Cutting a 12-site piece of the triangular lattice into fragments: lower bounds in the extended Hubbard model

The sites, with one orbital each, lie on a triangular grid:

 1   2   3           4
   5       6   7   8   9
            10  11  12

The 18 nearest-neighbour bonds are 1–2–3, 6–7–8–9, 10–11–12, 1–5, 2–5, 3–6, 4–8, 4–9, 6–10, 7–10, 7–11, 8–11, 8–12 and 9–12. The Hamiltonian is H = −t Σ hᵢⱼ + U Σ nᵢ↑nᵢ↓ + V Σ (nᵢ − 1)(nⱼ − 1), where hᵢⱼ = Σσ (c†ᵢσ cⱼσ + h.c.) hops along a bond. Here t = −1, U = 6 and V = 2 on the bonds, so energies are in units of |t|.

We bound E₀, the lowest energy of this finite lattice model with 10 electrons, using interacting pieces of at most six sites.

Bounds are rounded outwards (lower ones down, upper ones up, after a tiny safety margin that can shift even round values). Gaps and percentages come from the printed numbers.

From above, the best determinant found, which breaks spin symmetry with |n↑ − n↓| up to 0.75, gives −9.048 and a Lanczos vector of spin 0 over 627,264 determinants gives E₀ ≤ −10.254, with a hopping energy of −13.1. For a lower bound, put xᵢ = nᵢ − 1 and qᵢ = xᵢ²/2. Since Σxᵢ = −2, the on-site terms equal 6Σqᵢ − 6, and any multiple μ(Σxᵢ + 2) can be subtracted. If H is cut into pieces, E₀ is at least the sum of their lowest eigenvalues, each taken over all electron numbers N and spins S (Anderson's bound).

Start with the bonds. Each term is shared equally among those of the 18 pieces that contain it. Here μ = −5.4, which leaves a constant of 4.8. Like pieces share a row.

piece | how many | N, S | energy ≥
h₁₂ + 3q₁ + 2q₂ + 2.7x₁ + 1.8x₂ + 2x₁x₂ | 5 | 1, 1/2 | −2.020
h₁₅ + 3(q₁ + q₅) + 2.7(x₁ + x₅) + 2x₁x₅ | 1 | 1, 1/2 | −2.201
h₄₈ + 3q₄ + 1.2q₈ + 2.7x₄ + 1.08x₈ + 2x₄x₈ | 1 | 2, 0 | −2.505
h₆₇ + 2q₆ + 1.5q₇ + 1.8x₆ + 1.35x₇ + 2x₆x₇ | 4 | 2, 0 | −2.186
h₆,₁₀ + 2(q₆ + q₁₀) + 1.8(x₆ + x₁₀) + 2x₆x₁₀ | 2 | 2, 0 | −2.001
h₇₈ + 1.5q₇ + 1.2q₈ + 1.35x₇ + 1.08x₈ + 2x₇x₈ | 2 | 2, 0 | −2.376
h₇,₁₁ + 1.5(q₇ + q₁₁) + 1.35(x₇ + x₁₁) + 2x₇x₁₁ | 1 | 2, 0 | −2.266
h₈₉ + 1.2q₈ + 2q₉ + 1.08x₈ + 1.8x₉ + 2x₈x₉ | 2 | 2, 0 | −2.360

So E₀ ≥ 4.8 − 5×2.020 − 2.201 − 2.505 − 4×2.186 − 2×2.001 − 2×2.376 − 2.266 − 2×2.360 = −34.490. The pieces' ground states disagree: ⟨q₉⟩ is 0.201 in {4, 9} but 0.306 in {8, 9} (the symmetry-averaged trial state has 0.144). Moving a little of a term to the piece where it contributes the higher energy raises the sum.

The next table tunes the shares, then adds a free-electron piece that spans the whole graph (its minimum is −Σ|one-electron levels|), and then lets overlapping pieces trade terms Sᵢ·Sⱼ, xᵢxⱼ and longer hops that cancel in the sum. Each entry has its own tuned μ. A piece that lies inside a larger one is dropped.

pieces | how many | sites in each | equal | tuned | free piece | trades | gap/hopping energy | seconds
bonds | 18 | 2 | −34.21 | −33.21 | −18.88 | −18.88 | 66% | 1.8
stars (a site and its neighbours) | 6 | 3–6 | −13.97 | −11.69 | −11.68 | −11.47 | 9.3% | 9.2
connected triples | 27 | 3 | −22.71 | −14.88 | −13.74 | −13.58 | 25% | 9.3
connected sets of four | 39 | 4 | −20.35 | −12.68 | −12.59 | −12.22 | 15% | 43

For the stars, the three steps remove 61%, 0.3% and 6% of the equal shares' gap.

Here is a whole certificate on the stars, with the shares from the column “tuned” rounded. Here μ = −2.29, which leaves a constant of −1.42. A piece's slack is its mean in the trial state less its bound.

piece | copies | N, S | energy ≥ | slack
h₁₂ + h₁₅ + h₂₅ + 0.41h₂₃ + 6(q₁ + q₅) + 4.93q₂ + 0.88q₃ + 2.29(x₁ + x₅) + 1.86x₂ + 0.02x₃ + 2(x₁x₂ + x₁x₅ + x₂x₅) + 0.89x₂x₃ | 1 | 4, 1 | −1.741 | 0.073
0.59h₂₃ + 0.74h₃₆ + 1.07q₂ + 4.37q₃ + 1.45q₆ + 0.43x₂ + 1.96x₃ + 0.67x₆ + 1.11x₂x₃ + 1.1x₃x₆ | 1 | 3, 1/2 | −1.325 | 0.338
0.26h₃₆ + 0.29h₆₇ + 0.27h₆,₁₀ + 0.07h₇,₁₀ + 0.75q₃ + 2.52q₆ + 0.31q₇ + 0.3q₁₀ + 0.31x₃ + 0.88x₆ + 0.13(x₇ + x₁₀) + 0.9x₃x₆ + 0.38x₆x₇ + 0.45x₆x₁₀ − 0.08x₇x₁₀ | 1 | 4, 1 | −0.615 | 0.185
h₄₈ + h₄₉ + h₈₉ + h₉,₁₂ + 0.49h₇₈ + 0.28h₇,₁₁ + 0.62h₈,₁₁ + 0.98h₈,₁₂ + 0.93h₁₁,₁₂ + 6(q₄ + q₉) + 0.5q₇ + 5.28q₈ + 2.63q₁₁ + 5.82q₁₂ + 2.29(x₄ + x₉) + 0.08x₇ + 2.27x₈ + 0.97x₁₁ + 2.2x₁₂ + 2(x₄x₈ + x₄x₉ + x₈x₉ + x₉x₁₂) + 1.04x₇x₈ − 0.03x₇x₁₁ + 1.63x₈x₁₁ + 1.97x₈x₁₂ + 1.73x₁₁x₁₂ | 1 | 6, 0 | −3.753 | 0.254
0.71h₆₇ + 0.73h₆,₁₀ + 0.49h₇₈ + 0.91h₇,₁₀ + 0.68h₇,₁₁ + 0.31h₈,₁₁ + 0.92h₁₀,₁₁ + 2.03q₆ + 5.1q₇ + 0.64q₈ + 5.52q₁₀ + 2.52q₁₁ + 0.74x₆ + 2.01x₇ − 0.03x₈ + 2.09x₁₀ + 1.02x₁₁ + 1.62x₆x₇ + 1.55x₆x₁₀ + 0.9x₇x₈ + 2.03x₇x₁₀ + 1.79x₇x₁₁ + 0.19x₈x₁₁ + 1.8x₁₀x₁₁ | 1 | 5, 1/2 | −2.650 | 0.529
0.02(h₇₈ + h₇,₁₀ + h₈,₁₂) + 0.04h₇,₁₁ + 0.07(h₈,₁₁ + h₁₁,₁₂) + 0.08h₁₀,₁₁ + 0.09q₇ + 0.08q₈ + 0.18(q₁₀ + q₁₂) + 0.85q₁₁ + 0.07(x₇ + x₁₀) + 0.05x₈ + 0.3x₁₁ + 0.09x₁₂ + 0.06x₇x₈ + 0.05x₇x₁₀ + 0.24x₇x₁₁ + 0.18x₈x₁₁ + 0.03x₈x₁₂ + 0.2x₁₀x₁₁ + 0.27x₁₁x₁₂ | 1 | 4, 0 | −0.195 | 0.066

So E₀ ≥ −1.42 − 1.741 − 1.325 − 0.615 − 3.753 − 2.650 − 0.195 = −11.699. The slacks add up to 1.445, which is this certificate's gap, and 37% of that lies in the piece on {6, 7, 8, 10, 11}. The best entry in the table of all the cuts gives −11.47 ≤ E₀ ≤ −10.254.